Lower bounds from spin-reflection positivity for a ring of 7 sites with bonds to first and second neighbours in the attractive Hubbard model

The seven sites have one orbital each, and the 14 bonds are 1–2–…–7, 1–3, 1–6, 1–7, 2–4, 2–7, 3–5, 4–6 and 5–7. The Hamiltonian is H = −Σ tᵢⱼhᵢⱼ + U Σ nᵢ↑nᵢ↓, where hᵢⱼ = Σσ (c†ᵢσ cⱼσ + h.c.) hops along a bond. The hopping tᵢⱼ is 0.3 on 1–2, 1–7, 2–3, 3–4, 4–5, 5–6 and 6–7, and 1 on the other bonds, with U = −2.

E(N) is the lowest energy of this finite lattice model with N electrons. We certify E(4) and its even neighbours.

Bounds are rounded outwards (lower ones down, upper ones up), unless marked ≈. Differences and percentages come from the printed numbers, and errors marked < are rounded up.

Every multiplet of 4 electrons has a state with two of each spin. Its amplitudes form a 21×21 matrix W, indexed by the up and down occupations a and b. H acts as L(W) = TW + WT + D∘W, where T is the one-body operator for two spinless fermions, ∘ multiplies entries and D(a, b) = −2a·b. So D is minus a Gram matrix.

Replacing a Hermitian W by |W| can't raise that term and changes no other, so some lowest state has W₀ ⪰ 0 (Lieb). If W ≻ 0 and L(W) ⪰ eW, then E(4) tr(W₀W) = tr(W₀L(W)) ≥ e tr(W₀W). This matrix form of Barta's bound needs only 21×21 factorizations for 441 amplitudes. The one-electron levels are −2.600, −0.706 (twice), 0.071 (twice) and 1.935 (twice). W = 1 has L(W) = 2T − 4, so the lowest two give e ≈ 2×(−3.306) − 4 = −10.612. The best determinant found gives −7.98508 and a converged Lanczos vector −8.53297. Errors below are measured from the latter, as shares of the correlation energy between the two, 0.54789.

The matrix exp(−βT) is a number-projected BCS state, and multiplying its entries by exp(−gD), a Gutzwiller factor, keeps it positive. With tr W² = 1 and δ = 10⁻⁷ added to the diagonal, the largest e and the Rayleigh quotient bracket E(4) (a dash is below −100):

β | g = 0 | g = 0.05 | g = 0.1 | g = 0.2 | g = 0.3
0.3 | [−9.32, −7.3] | [−9.40, −7.1] | [−9.48, −6.9] | [−9.7, −6.5] | [−9.8, −6.1]
0.5 | [−8.93, −8.13] | [−9.00, −8.01] | [−9.09, −7.86] | [−9.26, −7.5] | [−9.42, −7.0]
0.7 | [−19, −8.36] | [−8.82, −8.34] | [−8.85, −8.27] | [−9.02, −8.02] | [−9.20, −7.66]
1.5 | [–, −8.30] | [−29, −8.41] | [−12.7, −8.490] | [−8.70, −8.491] | [−8.83, −8.31]
3 | [–, −8.13] | [−35, −8.29] | [−15.8, −8.40] | [−10.6, −8.489] | [−9.6, −8.38]
10 | [–, −8.04] | [−44, −8.20] | [−24, −8.32] | [−13.8, −8.438] | [−11.7, −8.36]

The best lower bound here, at β = 1.5 and g = 0.2, errs by 30%, and the best upper bound, at the same point, by 7.7%. Lanczos vectors grown from W = 1 needn't be positive, so δ is tuned for their lower bounds.

steps | least eigenvalue of W | δ | E(4) ≥ | error | E(4) ≤ | error
4 | −8×10⁻⁵ | 0.03 | −8.81 | 51% | −8.399 | 24%
8 | 0.008 | 0.001 | −8.551 | 3.3% | −8.53290 | 0.013%
12 | 0.008 | 10⁻⁴ | −8.53343 | 0.084% | −8.53297 | <0.002%

After 20 Lanczos steps, W's eigenvalues begin 0.657, 0.657, 0.216, 0.216 and 0.110. With δ = 10⁻⁷ it proves −8.53298 ≤ E(4) ≤ −8.53297, in <0.01 s. Other sectors go the same way.

N | size of W | free electrons | E(N) ≥ | E(N) ≤ | E(N) − E(N − 2)
2 | 7 | −5.200 | −5.6059 | −5.6058 | –
4 | 21 | −6.612 | −8.5330 | −8.5329 | [−2.9272, −2.9270]
6 | 35 | −8.024 | −11.2661 | −11.2660 | [−2.7332, −2.7330]
8 | 35 | −7.882 | −13.3751 | −13.3750 | [−2.1091, −2.1089]

So at N = 4 the next pair costs 0.1938 to 0.1942 more than the last, against 0.000 for free electrons.